Energy bounds for the spin-½ XXZ chain with period-doubling bonds

An infinite chain has spins Sₙ of length ½ (ħ = 1). A bond of type A adds SˣₙSˣₙ₊₁ + SʸₙSʸₙ₊₁ + 0.5 SᶻₙSᶻₙ₊₁ to H, and one of type B adds 0.75 (SˣₙSˣₙ₊₁ + SʸₙSʸₙ₊₁) + 0.375 SᶻₙSᶻₙ₊₁. The letters are those of the infinite word that A → AB, B → AA generates. Bound the ground-state energy per site, e.

Bounds are rounded outwards (lower ones down, upper ones up). Gaps come from the printed bounds.

The word begins ABAAABABABAAABAAABAAABAB. The letter counts transform by [[1, 2], [1, 0]], with leading eigenvalue 2, so A and B have frequencies 2/3 and 1/3. Counting longer words in the substituted ones gives theirs likewise. Share each term equally among the windows of three spins that hold it. H is the sum of the windows' operators, so e is at least the mean of their lowest levels.

bonds | frequency | operator | lowest level
AA | 1/3 | 0.5 (Sˣ₁Sˣ₂ + Sʸ₁Sʸ₂) + 0.25 Sᶻ₁Sᶻ₂ + 0.5 (Sˣ₂Sˣ₃ + Sʸ₂Sʸ₃) + 0.25 Sᶻ₂Sᶻ₃ | −(1 + √33)/16 ≈ −0.4215
AB | 1/3 | 0.5 (Sˣ₁Sˣ₂ + Sʸ₁Sʸ₂) + 0.25 Sᶻ₁Sᶻ₂ + 0.375 (Sˣ₂Sˣ₃ + Sʸ₂Sʸ₃) + 0.1875 Sᶻ₂Sᶻ₃ | −0.3740
BA | 1/3 | 0.375 (Sˣ₁Sˣ₂ + Sʸ₁Sʸ₂) + 0.1875 Sᶻ₁Sᶻ₂ + 0.5 (Sˣ₂Sˣ₃ + Sʸ₂Sʸ₃) + 0.25 Sᶻ₂Sᶻ₃ | −0.3740

So e ≥ −0.3899.

From above, cut the chain into blocks in symmetrized ground states, so that cut bonds average to zero. For example, open blocks have ground energies −0.625 for A, −0.469 for B, −1.356 for AAA, −1.216 for AAB, −1.308 for ABA and −1.082 for BAB. Optimized cuts give e ≤ −0.312 for blocks of up to 2 spins, −0.334 for 4, −0.339 for 6, −0.343 for 8, −0.344 for 10, −0.346 for 12 and −0.347 for 14. With up to six, the main blocks are AAABA (38% of the spins), ABAAA (38%) and AAA (16%). After 10 substitutions A and B become blocks of 1024 and 1024 spins that tile the chain with the frequencies of A and B. On them, matrix-product states of bond dimension 16 have energies of at most −361.166 and −361.166, so the mean energy over the mean length gives e ≤ −0.3527.

In the optimized lower bounds below, each window may pass to the next any operator on their common spins, which can beat the shares printed above. A gap is the distance to −0.3527, as a fraction of |e| ≈ 0.3527.

spins | words | equal shares | gap | optimized | gap | time
3 | 3 | −0.3899 | 11% | −0.3899 | 11% | 0.1 s
4 | 5 | −0.416 | 18% | −0.389 | 10% | 0.3 s
5 | 6 | −0.377 | 6.9% | −0.366 | 3.8% | 0.7 s
6 | 8 | −0.387 | 9.7% | −0.366 | 3.8% | 2 s
7 | 10 | −0.370 | 4.9% | −0.3587 | 1.7% | 15 s

Hence −0.3587 ≤ e ≤ −0.3527. The lower bound comes from the optimized windows of seven spins in this table, by a separate certificate that is not printed.